Building the Kantorovich potential of six electrons on 9 sites of a body-centred cubic lattice

A finite lattice model has six electrons, at most two per site. With coordinates in units of 1/√3, the sites are A (1,0,0), B (1,2,0), C (0,1,1), D (2,1,1), E (2,3,1), F (3,0,2), G (3,2,2), H (3,4,2), J (4,3,3). The softened Coulomb pair energy 500/√(r² + 4) is rounded to w = 224, 217, 194, 181, 177, 164, 156, 144, 139 at squared distances r² = 1, 4/3, 8/3, 11/3, 4, 16/3, 19/3, 8, 9. A pair on one site has w = 250. The mean occupations are ρ = A 0.4, B 1.4, C 0.4, D 0.5, E 0.6, F 0.3, G 0.6, H 0.5, J 1.3. A plan is a mixture of configurations (lists of occupied sites) with these means, and V is the least mean repulsion of any plan. No quantum state with these occupations has less.

The pair energies are
    A   B   C   D   E   F   G   H   J
A 250 217 224 224 181 194 177 144 139
B     250 224 224 224 177 194 177 156
C         250 217 194 181 181 156 144
D             250 217 224 224 181 177
E                 250 181 224 224 194
F                     250 217 164 181
G                         250 217 224
H                             250 224
J                                 250

Given any potential u on the sites, call a configuration's repulsion minus its sum of u its net energy. If c is the lowest of the 1554 net energies, averaging gives V ≥ c + Σ u_i ρ_i. Start from the Hartree potential Σ_j w_ij ρ_j, rounded: u = A 1131, B 1234, C 1156, D 1267, E 1275, F 1141, G 1276, H 1188, J 1162. The lowest is BCDEJJ, with c = 2892 − 1234 − 1156 − 1267 − 1275 − 1162 − 1162 = −4364, so V ≥ −4364 + 7253.4 = 2889.4.

If every lowest configuration has at most k electrons in a set S, but ρ(S) > k, raising u on S by δ gains δ(ρ(S) − k), until a fuller configuration ties. Each step scans many sets for an S with a large gain. It lists the configurations that are lowest, then one that ties with them soonest and its present net energy. A site written twice counts double, and is raised by 2δ.
1. S = EFGHJ has ρ = 3.3 but gets 3 from BCDEJJ. ABEGGJ has 4 there, at 2999 − 1131 − 1234 − 1275 − 1276 − 1276 − 1162 = −4355, so δ = 9. Now u = (1131, 1234, 1156, 1267, 1284, 1150, 1285, 1197, 1171), c = −4391, V ≥ 2892.1.
2. S = B has ρ = 1.4 but gets 1 from ABEGGJ, BCDEJJ, BCEFHJ. ABBGHJ has 2 there, at 2863 − 1131 − 1234 − 1234 − 1285 − 1197 − 1171 = −4389, so δ = 2. Now u = (1131, 1236, 1156, 1267, 1284, 1150, 1285, 1197, 1171), c = −4393, V ≥ 2892.9.
3. S = ADF has ρ = 1.2 but gets 1 from ABBGHJ, ABEGGJ, BBDGHJ, BCDEJJ, BCEFHJ. ABEFHJ has 2 there, at 2777 − 1131 − 1236 − 1284 − 1150 − 1197 − 1171 = −4392, so δ = 1. Now u = (1132, 1236, 1156, 1268, 1284, 1151, 1285, 1197, 1171), c = −4394, V ≥ 2893.1.
4. S = AABBCCDDEFFG has ρ = 7.2 but gets 7 from ABBGHJ, ABEFHJ, ABEGGJ, BBDGHJ, BCDEJJ, BCEFHJ. BBDFHJ has 8 there, at 2869 − 1236 − 1236 − 1268 − 1151 − 1197 − 1171 = −4390, so δ = 4. Now u = (1140, 1244, 1164, 1276, 1288, 1159, 1289, 1197, 1171), c = −4422, V ≥ 2893.9.

The lowest configurations can now be mixed into ρ, and such a plan attains the bound:
probability | configuration | repulsion | sum of u
0.3 | BCDEJJ | 2892 | 7314
0.2 | ABBGHJ | 2863 | 7285
0.2 | ABEGGJ | 2999 | 7421
0.2 | BBDFHJ | 2869 | 7291
0.1 | BCEFHJ | 2801 | 7223
Hence V = 0.3·2892 + 0.2·2863 + 0.2·2999 + 0.2·2869 + 0.1·2801 = 2893.9, which is 732.87 below the mean field, ½Σ_ij w_ij ρ_i ρ_j = 3626.77. Relative to that 732.87, the gap was 0.61% initially, 0.25% after step 1, 0.14% after step 2 and 0.11% after step 3.